Error bounds on the inverse-distance sum at C in H₂CN

H₂CN is planar (yz), with C–N in that order along the twofold axis z. It has C–H = 1.11 Å, C–N = 1.24 Å and ∠HCN = 122°. Ĥ is the Coulomb Hamiltonian of 9 electrons (6 more are frozen) in 9 orbitals: 4a₁² 1b₂² 5a₁² 1b₁² 2b₂¹ of Hartree–Fock (ROHF) in cc-pVDZ, and the 4 virtual combinations closest to the STO-3G space. Its rounded integrals define a finite-basis problem, not the continuum one. Energies are in mEh, with totals counted from E(ROHF) = −93.430 Eh. The spin-averaged Fock levels are 4a₁ −802 (47% on C), 1b₂ −629 (52% on C), 5a₁ −556 (81% on N), 1b₁ −465 (54% on N), 2b₂ −147 (91% on N), 2b₁ 266 (54% on C), 6a₁ 562 (54% on H), 3b₂ 674 and 7a₁ 926 (55% on C). Percentages are uncertified weights of orbitals on sets of like atoms and, below, of vectors in excitations i → a of the ROHF determinant (only the largest are listed).

ψ is the lowest of 2252 ²B₂ states (in C₂v), and A is the inverse-distance sum at C, Σ1/r over the active electrons, with r measured from the C nucleus (in a₀⁻¹). Operators are projected on these states. Enclose ⟨A⟩ in ψ from the means E, a and standard deviations σ, Δ of Ĥ, A in trial states φ: configuration interaction truncated by excitation rank. A sharp floor under the second level may be used. Bounds are rounded outwards. Widths are taken from the printed bounds; other table entries, intermediate steps and diagnostics use unrounded values.

As an exception, ratios quoted in the text come from the printed numbers. Bounds on sin θ are rounded up, and the worst-case cos θ down.

The one-electron matrix of A has the rounded eigenvalues 0.351, 0.392, 0.395, 0.423, 0.431, 0.857, 0.88, 1.014, 1.035. Filling the unrounded ones from either end with 5 up spins and 4 down spins gives A₋ = 3.55 ≤ A ≤ A₊ = 8.01. Shell by shell, ROHF gives 2×0.6638 (4a₁) + 2×0.6371 (1b₂) + 2×0.4713 (5a₁) + 2×0.5570 (1b₁) + 0.3962 (2b₂) ≈ 5.05. The determinant's Δ² = 2×0.287² (1b₂ → 3b₂) + 2×0.280² (4a₁ → 6a₁) + 2×0.220² (1b₁ → 2b₁) + 2×0.205² (5a₁ → 7a₁) + … ≈ 0.713², and its σ² = 390² is 17% 5a₁ 1b₁ → 2b₁ 7a₁, 16% 1b₁² → 2b₁² and 11% 4a₁ 1b₂ → 6a₁ 3b₂. The second ²B₂ level (93% 1b₁ → 2b₁), rounded down, is β = 194. A verified Cholesky factorization of Ĥ − β plus a rank-one term proves that only ψ lies below it (this step needs the whole matrix, and is not timed below).

Write ψ = φ cos θ + χ sin θ, with χ ⊥ φ. Any admixture of levels above β adds to the spread of φ's energy, so (Temple, Eckart) tan θ ≤ σ/(β − E), which for CISD is 119.5/(194 + 90.9): at worst, sin θ = 0.3868 and cos θ = 0.9221. If B ⪰ 0 has mean b in φ, Cauchy–Schwarz gives ⟨B⟩ ≥ ⟨ψ|B|φ⟩²/b ≥ (b cos θ − Δ sin θ)²/b for a positive bracket (Weinhold). Here a = 5.081 and Δ = 0.6096. For B = A − 3.55 the bracket is 1.531×0.9221 − 0.6096×0.3868 = 1.176, so ⟨A⟩ ≥ 3.55 + 1.176²/1.531 ≈ 4.45. For B = 8.01 − A the bracket is 2.929×0.9221 − 0.6096×0.3868 = 2.465, so ⟨A⟩ ≤ 8.01 − 2.465²/2.929 ≈ 5.94.

The same steps for each trial state, with the milliseconds taken to find it, give:
φ | dimension | ms | E | σ | a | Δ | sin θ ≤ | lower | upper
ROHF | 1 | <0.1 | 0.0 | 390 | 5.054 | 0.713 | 0.896 | A₋ | 7.86
CIS | 15 | 0.2 | −4.1 | 388 | 5.056 | 0.712 | 0.891 | A₋ | 7.84
CISD | 129 | 0.6 | −90.9 | 119 | 5.081 | 0.610 | 0.387 | 4.45 | 5.94
CISDT | 553 | 11 | −92.5 | 101 | 5.077 | 0.606 | 0.333 | 4.55 | 5.77
CISDTQ | 1317 | 160 | −95.8 | 20.6 | 5.080 | 0.598 | 0.0708 | 4.98 | 5.18
CISDTQ5 | 1951 | 500 | −95.8 | 12.1 | 5.079 | 0.597 | 0.0417 | 5.02 | 5.14
CISDTQ56 | 2205 | 740 | −95.8 | 1.81 | 5.079 | 0.597 | 0.00624 | 5.071 | 5.087

The ROHF value, 5.0545, is first excluded by CISDTQ56, and that proves that correlation in this space raises ⟨A⟩ by 0.016 to 0.033 a₀⁻¹. The width at CISDTQ56 is 65% of 0.0248, the distance from ROHF's 5.0545 to the uncertified true 5.0793.

Diagonalization (uncertified) gives E₀ = −95.85 and ⟨A⟩ = 5.0793, and locates the slack. For some of the trial states, the table compares the bound on sin θ that an exact E₀ would allow with the true value, and then shows what the error χ is made of and how much it changes ⟨A⟩:
φ | E − E₀ | Eckart's √((E − E₀)/(β − E₀)) | true sin θ | χ | unsigned cosine of χ and (A − a)φ | linear term, sin 2θ ⟨χ, Aφ⟩ | ⟨A⟩ − a
CISD | 5.0 | 0.14 | 0.048 | 50% quadruples | 0.042 | −0.0025 | −0.0015
CISDT | 3.3 | 0.11 | 0.035 | 90% quadruples | 0.055 | 0.0023 | 0.0028
CISDTQ | 0.095 | 0.019 | 0.0048 | 68% 5-fold excitations | 0.044 | −0.00026 | −0.00023
CISDTQ5 | 0.030 | 0.011 | 0.0026 | 96% 6-fold excitations | 0.020 | 6.2×10⁻⁵ | 6.7×10⁻⁵
CISDTQ56 | 0.00053 | 0.0014 | 0.00030 | 92% 7-fold excitations | 0.0083 | −3.0×10⁻⁶ | −2.8×10⁻⁶

At CISDT, the bound on sin θ is 9.5 times the truth: it allows for an error only 290 above E₀, while the root-mean-square excitation is 2850. For CISDT, (A − a)φ is 90% singles and χ mainly quadruples, and taking the two as parallel overstates the linear term 18-fold.

With CISDTQ56's sin θ ≤ 0.00624, the same quantity at some other places (* averaged over equivalent places) is bounded too:
place | range | ROHF | a | Δ | lower | upper
N | [2.85, 8.16] | 5.518 | 5.516 | 0.487 | 5.509 | 5.522
H* | [2.6, 5.56] | 3.8427 | 3.8449 | 0.292 | 3.8411 | 3.8486

This proves the order H < C < N.

Varying C–N, with new orbitals, CISDTQ56 gives:
C–N | β − E | σ | sin θ ≤ | range | a | Δ | lower | upper
1.10 Å | 346 | 1.17 | 0.00338 | [3.76, 8.1] | 5.2298 | 0.594 | 5.2257 | 5.2339
1.24 Å | 290 | 1.81 | 0.00624 | [3.55, 8.01] | 5.079 | 0.597 | 5.071 | 5.087
1.50 Å | 185 | 3.72 | 0.0201 | [3.24, 7.85] | 4.896 | 0.595 | 4.871 | 4.921
1.70 Å | 140 | 5.56 | 0.0398 | [3.03, 7.74] | 4.78 | 0.584 | 4.72 | 4.83
2.00 Å | 100 | 4.01 | 0.0400 | [2.7, 7.49] | 4.439 | 0.531 | 4.393 | 4.486

So ⟨A⟩ falls at each step from 1.10 Å to 2.00 Å.